An infinite checkered ladder of RbH, with a cell of 10.2 bohr and model ions

The chain runs along x with period a = 10.2 bohr, and each cell holds Rb at (0, 2.55, 0), (1/2, −2.55, 0) and H at (0, −2.55, 0), (1/2, 2.55, 0), given as (x/a, y, z) with y and z in bohr. The atoms are clamped model ions, with Z = 1, r_c = 2.2 for Rb, and Z = 1, r_c = 0 for H (a bare nucleus). They repel as point charges, and attract an electron by −Z[erf(2r/r_c + 2) + erf(2r/r_c − 2)]/2r. Electrons, N = 4 per cell, move in all of three-dimensional space with kinetic energy p²/2 and repulsion 1/r (atomic units). Bound the ground-state energy per cell, e, in the limit of long periodic supercells. Then do the same for a second geometry (alternating linear chain), with N = 2. That chain runs along x with period a = 9.7 bohr, and each cell holds Rb at (0, 0, 0) and H at (1/2, 0, 0), given as (x/a, y, z) with y and z in bohr.

Bounds are rounded outwards (lower ones down, upper ones up). Gaps, percentages and bounds on energy differences come from the printed numbers.

From below. Replace the repulsion by erf(r/s)/r with s = 2.8, which is smaller and has a positive Fourier transform. Its energy then lies above its tangent at any reference charge (Onsager). Neutralize each ion by Gaussian clouds ∝ exp(−r²/w²), with the charges Rb 1 (w = 3.2); H 0.8 (w = 0.66) + 0.2 (w = 1.1). The electrons become independent, and a cloud of charge q adds q erf(r/√(w² + s²))/r to its ion's potential, which makes it short-ranged:

r | 0.8 | 2 | 3 | 5 | 8
Rb | 0.22 | 0.048 | −0.056 | −0.019 | −0.00097
H | −0.87 | −0.16 | −0.048 | −0.0030 | ≈ 0

The constants per cell are −N/(s√π) = −0.8060 for the electrons' self-energy, −0.5880 for the clouds', and 0.1288 from the leftover repulsions Σqq′ erfc(d/√(w² + w′² + s²))/d between sites at distance d. They come from these pairs, at unrounded d:

pair | d | number per cell | energy
Rb–H | 5.100 | 6 | 0.1119
Rb–Rb | 7.212 | 2 | 0.0153
H–H | 7.212 | 2 | 0.0002
Rb–Rb | 10.20 | 2 | 0.0013
others | – | – | 7×10⁻⁵

Neumann walls can only lower the levels, so cut space at a centred tube of cross-section 16 × 11. Outside it the potential exceeds −0.028, so nothing there lies below the Fermi level, −0.208. Each screened ion's potential is negative from the walls on, so adding its mirror images lowers the potential inside and makes it periodic. Those bands are certified with 4569 cosine and plane waves, where a Schur complement for the others costs 0.083, and on 25 k-points, where concavity in k costs 0.00030. With both allowances they sum to at least −0.8832, and the occupied ones, with all but the farthest waves' part of that complement, are:

band | parity | near k = 0 | sampled range | electrons | energy
1 | even in z | −0.224 | −0.224 to −0.215 | 2 | −0.4402
2 | even in z | −0.208 | −0.214 to −0.208 | 2 | −0.4201
The energies total −0.8603. Concavity, the farthest waves and rounding take off another 0.0229.

From above. Take Bloch orbitals that vanish on the walls (3972 waves, periodic parts frozen around each of 9 k-points). Confining the electric field to the tube can only raise its energy (Thomson), which bounds the electrostatics by an Ewald sum over mirror images, whose cores only repel. The freezing damps exchange at separation r by no more than a factor 1 − (r/50)², and what lies beyond is negative and dropped.

trial state | kinetic | ions and Hartree ≤ | exchange ≤ | e ≤ | time
unpolarized | 1.1081 | −1.6350 | −0.8975 | −1.424 | 11 s

The lower bound depends on the clouds as follows, each with its own s. The sums list the three constants in the order above, and gaps are relative to the trial state's exchange energy.

clouds | s | constants + bands | e ≥ | gap to −1.424, over 0.8975 | time
points (w = 0) | 3.4 | −0.6638 − 0.6638 + 0.0414 − 0.9243 | −2.211 | 88% | 52 s
Rb 1 (w = 3.1); H 1 (w = 0.88) | 2.9 | −0.7782 − 0.5722 + 0.1293 − 0.9308 | −2.152 | 81% | 51 s
Rb 1 (w = 3.2); H 0.8 (w = 0.66) + 0.2 (w = 1.1) | 2.8 | −0.8060 − 0.5880 + 0.1288 − 0.8832 | −2.149 | 81% | 45 s

At fixed clouds, s trades two losses, measured here in the best trial state: the dropped repulsion erfc(r/s)/r, mirror images included, and the energy of the density's fluctuations about its mean.

s | dropped repulsion | fluctuations | constants + bands | e ≥
1.3 | 0.121 | 0.959 | −1.7360 − 0.9109 + 0.0577 − 0.1050 | −2.695
2 | 0.221 | 0.449 | −1.1284 − 0.7250 + 0.0835 − 0.4554 | −2.226
2.8 | 0.329 | 0.226 | −0.8060 − 0.5880 + 0.1288 − 0.8832 | −2.149
3.5 | 0.418 | 0.137 | −0.6448 − 0.5052 + 0.1816 − 1.2071 | −2.176
4.2 | 0.506 | 0.0889 | −0.5373 − 0.4429 + 0.2450 − 1.4998 | −2.235

The walls can also be moved in. The spreads are the electrons' uncertified rms y and z.

tube | potential outside ≥ | e ≥ (Neumann) | spread | e ≤ (Dirichlet) | spread
12 × 7 | −0.20 | −2.233 | 2.84, 1.20 | −1.292 | 2.63, 1.05
14 × 9 | −0.073 | −2.162 | 2.77, 1.16 | −1.394 | 2.76, 1.23
16 × 11 | −0.028 | −2.149 | 2.74, 1.12 | −1.424 | 2.84, 1.35

So −2.149 ≤ e ≤ −1.424, a gap of 0.181 per electron. Per cell it is 81% of the trial exchange energy and 51% of the upper bound's size. Narrowing the tube to 12 × 7 costs 0.084 below and 0.132 above. At s = 2.8 the two losses make up 45.4% and 31.2% of the gap, and the band sum's allowances 11.5%, which leaves 11.9% for the rest.

The second chain. With s = 3 and the clouds Rb 1 (w = 3.3); H 0.8 (w = 0.66) + 0.2 (w = 1.1), the pair terms include 0.0534 from 2 Rb–H at 4.850 and 0.0014 from 1 Rb–Rb at 9.700. In a tube of 11 × 11, the floor outside is −0.018 and the bands fill to −0.221:

band | parity | near k = 0 | sampled range | electrons | energy
1 | even in y, even in z | −0.223 | −0.223 to −0.221 | 2 | −0.4441
Concavity, the farthest waves and rounding take off another 0.0023.

trial state | kinetic | ions and Hartree ≤ | exchange ≤ | e ≤ | time
unpolarized | 0.5607 | −0.8203 | −0.4480 | −0.707 | 12 s

clouds | s | constants + bands | e ≥ | gap to −0.707, over 0.4480 | time
points (w = 0) | 3.7 | −0.3050 − 0.3050 + 0.0263 − 0.4904 | −1.075 | 82% | 27 s
Rb 1 (w = 3.2); H 1 (w = 0.88) | 3 | −0.3761 − 0.2776 + 0.0528 − 0.4467 | −1.048 | 76% | 22 s
Rb 1 (w = 3.3); H 0.8 (w = 0.66) + 0.2 (w = 1.1) | 3 | −0.3761 − 0.2786 + 0.0548 − 0.4464 | −1.047 | 76% | 22 s

s | dropped repulsion | fluctuations | constants + bands | e ≥
1.4 | 0.0673 | 0.425 | −0.8060 − 0.4363 + 0.0258 − 0.0628 | −1.280
2.1 | 0.116 | 0.205 | −0.5373 − 0.3494 + 0.0359 − 0.2301 | −1.081
3 | 0.170 | 0.0976 | −0.3761 − 0.2786 + 0.0548 − 0.4464 | −1.047
3.8 | 0.211 | 0.0567 | −0.2969 − 0.2365 + 0.0758 − 0.6020 | −1.060
4.5 | 0.243 | 0.0376 | −0.2508 − 0.2089 + 0.0960 − 0.7179 | −1.082

tube | potential outside ≥ | e ≥ (Neumann) | spread | e ≤ (Dirichlet) | spread
7 × 7 | −0.11 | −1.109 | 1.23, 1.23 | −0.616 | 1.04, 1.04
9 × 9 | −0.044 | −1.057 | 1.17, 1.17 | −0.687 | 1.23, 1.23
11 × 11 | −0.018 | −1.047 | 1.12, 1.12 | −0.707 | 1.35, 1.35

So −1.047 ≤ e ≤ −0.707, a gap of 0.170 per electron. Per formula unit (2 in the first cell and 1 in the second), the second energy minus the first lies between −0.335 and 0.368, though the upper bounds alone differ by 0.005.